The transverse-field Ising model on an 8-site fragment of the face-centred cubic lattice, at Γ = 2

With Pauli matrices on 8 sites, H = C − Γ Σ Xᵢ and C = Σ J ZᵢZⱼ over 15 bonds:
J = 2 on 2–5, 2–6, 3–7, 4–7
J = 1 on 1–5, 2–4, 2–7, 3–5, 4–6, 4–8, 5–7
J = −1 on 1–2, 2–3, 6–7, 7–8
Bound the lowest energy E₀.

Bounds are rounded outwards (lower ones down, upper ones up), and the values g(b) are rounded down before they are summed. Errors come from the printed bounds.

C is least, −15, in 2 configurations, such as {1,2,3,4} down, which frustrates 2–4, 5–7. So −15 − 8×2 = −31 ≤ E₀ ≤ −16, the energy with every X = 1. Give each site half of its bonds' energy, of size at most ½Σ|J|. Xᵢ anticommutes with that, so E₀ ≥ −2×√(2² + 1²) − 2×√(2² + 2²) − 2×√(2² + 2.5²) − 2×√(2² + 4²) ≥ −25.477.

No off-diagonal element is positive, so E₀ ≥ min Hψ/ψ over configurations, for any ψ > 0 (Barta). Take ψ = r^(C/2) with r = 0.809. If flipping site i raises C by 2bᵢ, then Hψ/ψ = Σ g(bᵢ) with g(b) = −b/2 − 2×0.809ᵇ, which is at least −4.367 at b = 8, −3.561 at 6, −3.194 at 5, −2.857 at 4, −2.559 at 3, −2.309 at 2, −2.118 at 1, −2 at 0, −1.973 at −1, −2.056 at −2, −2.278 at −3, −2.67 at −4, −3.272 at −5, −4.135 at −6, −6.901 at −8. The worst configuration at each value of C:
C | configurations | down spins of the worst | Hψ/ψ
−15 | 2 | {1,2,3,4} | 2g(6) + 2g(4) + 2g(3) + 2g(2) ≥ −22.572
−11 | 4 | {2,3,4} | g(6) + 3g(4) + g(3) + g(2) + g(1) + g(−2) ≥ −21.174
−9 | 16 | {1,2,3} | g(8) + g(4) + g(3) + 3g(2) + g(0) + g(−3) ≥ −20.988
−7 | 6 | {1,2,4} | 2g(4) + g(3) + 3g(2) + g(1) + g(−4) ≥ −19.988
−5 | 32 | {2,3} | g(6) + g(4) + 2g(2) + g(1) + g(0) + g(−2) + g(−3) ≥ −19.488
−3 | 32 | {1,3,4} | g(5) + g(4) + 2g(2) + 2g(0) + g(−1) + g(−6) ≥ −20.777
−1 | 24 | {2…6} | g(6) + 2g(2) + g(1) + g(0) + g(−1) + 2g(−4) ≥ −19.61
1 | 54 | {2,3,4,7} | g(3) + 2g(2) + 2g(0) + g(−1) + g(−2) + g(−6) ≥ −19.341
3 | 24 | {2,4,5,6} | 2g(2) + 2g(1) + g(0) + g(−2) + g(−4) + g(−6) ≥ −19.715
5 | 28 | {1,3,5} | g(2) + g(1) + 2g(0) + 2g(−2) + g(−4) + g(−5) ≥ −18.481
7 | 24 | {1,3} | g(2) + 3g(0) + g(−1) + g(−2) + g(−5) + g(−8) ≥ −22.511
9 | 2 | {1,3,5,7} | 2g(−1) + 4g(−2) + 2g(−4) ≥ −17.51
11 | 8 | {2…7} | 2g(0) + 2g(−2) + 2g(−3) + 2g(−6) ≥ −20.938
So Barta's bound is E₀ ≥ −22.572.

The eigenvector certifies −20.18448 ≤ E₀ ≤ −20.18447. It has mean X ≈ 0.68, and weight ≈ 0.34 on the 2 minima of C. Optimized Barta and Rayleigh bounds, with sizes counted after symmetry, and errors from that upper end relative to the 4.18447 that it gains below −16:
  log ψ ∝ C (1 parameter): −22.561 (57%) and −19.865 (7.6%)
  a weight per bond (8 parameters): −21.217 (25%) and −20.050 (3.2%)
  + ZᵢZⱼ at distance 2 (15 parameters): −20.581 (9.5%) and −20.158 (0.63%)
  + all ZᵢZⱼ (16 parameters): −20.570 (9.2%) and −20.159 (0.61%)
  + any function of each bᵢ (26 parameters): −20.321 (3.3%) and −20.1774 (0.17%)
Minimizing ⟨H⟩ subject only to ⟨O†O⟩ ≥ 0 needs no enumeration. It gives −20.681 (12%; 52 moments) with O spanned by 1 and single Paulis, −20.681 (12%; 121 moments) with bond ZZ too and −20.1915 (0.17%; 701 moments, 0.4 s) with all bond strings.

The two simple lower bounds at other fields, each retuned, with wC shared out among the sites and the rest bounded by C's minimum:
Γ | w | anticommutation ≥ | r | Barta ≥ | E₀ ≤
0.25 | 0.15 | −16.32 | 0.591 | −15.37 | −15.07
1 | 0.5 | −20.24 | 0.727 | −17.68 | −16.24
3 | 1 | −31.35 | 0.856 | −28.75 | −26.55
10 | 1 | −82.66 | 0.951 | −81.45 | −80.69